The saturation field of the extended Hubbard model on the chain

Spin-½ electrons move on an infinite one-dimensional lattice. The bonds are j–(j+1). Each site has two bonds.

  H = Σ_bonds [−t T_ij + V q_i q_j] + Σ_sites (U/2) q_i²,

with T_ij = Σ_σ (c†_iσ c_jσ + h.c.) and q_i = n_i − 1. Here t = 1, V = 2 and U = 2. There is n = 1 electron per site. A field adds −ω times the total Sᶻ. What is the least ω = ω_c at which the state with all spins up is a ground state?

Bounds are rounded outwards (lower ones down, upper ones up), and Lanczos's values of Δ up; a tiny safety margin can shift even round values. Percentages come from the printed bounds.

A lower bound on ω_c. The polarized state cannot hop, and is an eigenstate of H with energy 0 per site. If one flipped spin changes H by Δ, a dilute gas of them wins for ω < −Δ. Apply S⁻_i, summed over the cells R with phase exp(ikR) at k = π. Lanczos's recursion from this state has the diagonal elements 0, 0, 2, 2, 2 and squared couplings 8, 4, 4, 4. Two vectors give Δ = −√(0 + 8) ≤ −2.8284, and further ones −3.2360, −3.3021 and −3.3147.
A larger basis has every configuration, up to translation, that H reaches in a few steps from a flip within one site. With 25 of them, the lowest Δ is about 0.000 at k = 0, −0.784 at π/6, −1.575 at π/3, −2.284 at π/2, −2.841 at 2π/3, −3.196 at 5π/6 and −3.318 at π. At k = π the proved bounds are:
steps | configurations | ω_c is at least
1 | 3 | 2.8284
2 | 5 | 3.2360
3 | 7 | 3.3021
4 | 9 | 3.3147
6 | 13 | 3.3178
9 | 19 | 3.3179
Going on to 25 configurations adds nothing at this precision.
The flip can also fall apart. A hole at k = π changes H by at most −1.0000, and a distant down electron at k = 0 by at most −1.0000, so ω_c ≥ 2, which is no better.

An upper bound. Spread the terms of one cell of H − ωSᶻ over equivalent places in a cluster operator h. The whole is then a positive sum of symmetric copies of h, so if all spins up is lowest in each, it is an exact ground state. The table has the least ω for which this was proved, with each type of term's total shared equally and with the shares optimized.
row | sites | bonds | equal weights | optimized | excess over 3.3179 | seconds
(a) | 0 1 | 1 | 5.124 | 5.124 | 54% | <0.1
(b) | 0 1 2 | 2 | 4.610 | 4.001 | 21% | <0.1
(c) | 0 1 2 3 | 3 | 4.356 | 3.628 | 9.3% | 0.1
(d) | 0 1 2 3 4 | 4 | 4.181 | 3.465 | 4.4% | 0.3
(e) | 0 1 2 3 4 5 | 5 | 4.053 | 3.390 | 2.2% | 0.8
(f) | 0 1 2 3 4 5 6 | 6 | 3.957 | 3.355 | 1.1% | 2

Row (a), with sites numbered from 1 as listed, has bonds 12. At ω = 5.13, take
  h = −T_12 + (q_1² + q_2²)/2 + 2 q_1 q_2 − 5.13(Sᶻ_1 + Sᶻ_2)/2.
All spins up has −2.565. With Sᶻ lower by ½, 1, 3/2, … the lowest levels exceed that by about 0.78, 0.003, 3.35, 5.13. So ω_c ≤ 5.13. The table's 5.124 has a separate certificate, not shown, with less rounded coefficients.

Row (b) has bonds 12 23. At ω = 4.01, take
  h = −(T_12 + T_23)/2 + q_2² + 2(q_1 q_2 + q_2 q_3)/2 − 2.007(Sᶻ_1 + Sᶻ_3)/2 − 2.003 Sᶻ_2.
All spins up has −2.005. The levels exceed that by about 0.22, 0.003, 0.22, 1.01, 3.01, 4.01. So ω_c ≤ 4.01. The table's 4.001 has a separate certificate.

Row (d) has bonds 12 23 34 45. At ω = 3.47, take
  h = −0.388(T_12 + T_45)/2 − 0.612(T_23 + T_34)/2 − 0.112(q_1² + q_5²)/2 + 0.582(q_2² + q_4²)/2 + 0.53 q_3² + 0.423(q_1 q_2 + q_4 q_5)/2 + 1.577(q_2 q_3 + q_3 q_4)/2 − 0.674(Sᶻ_1 + Sᶻ_5)/2 − 1.735(Sᶻ_2 + Sᶻ_4)/2 − 1.061 Sᶻ_3.
All spins up has −1.735. The levels exceed that by about 0.04, 0.001, 0.02, 0.02, 0.15, 0.48, 1.07, 1.66, 2.89, 3.47. So ω_c ≤ 3.47. The table's 3.465 has a separate certificate.

Row (e) has bonds 12 23 34 45 56. At ω = 3.39, take
  h = −0.213(T_12 + T_56)/2 − 0.468(T_23 + T_45)/2 − 0.319 T_34 − 0.078(q_1² + q_6²)/2 + 0.316(q_2² + q_5²)/2 + 0.762(q_3² + q_4²)/2 + 0.251(q_1 q_2 + q_5 q_6)/2 + 1.051(q_2 q_3 + q_4 q_5)/2 + 0.698 q_3 q_4 − 0.366(Sᶻ_1 + Sᶻ_6)/2 − 1.157(Sᶻ_2 + Sᶻ_5)/2 − 1.867(Sᶻ_3 + Sᶻ_4)/2.
All spins up has −1.695. The levels exceed that by about 0.02, 0.0002, 0.008, 0.0003, 0.05, 0.12, 0.37, 0.61, 1.24, 1.70, 2.84, 3.39. So ω_c ≤ 3.39.

Row (f) is best, and equal weights reach only 3.957. Result: 3.3179 ≤ ω_c ≤ 3.355. So no larger complex can lie more than 0.0371 per flip below the best of the trial states. The upper bound comes from row (f), by a separate certificate that is not shown.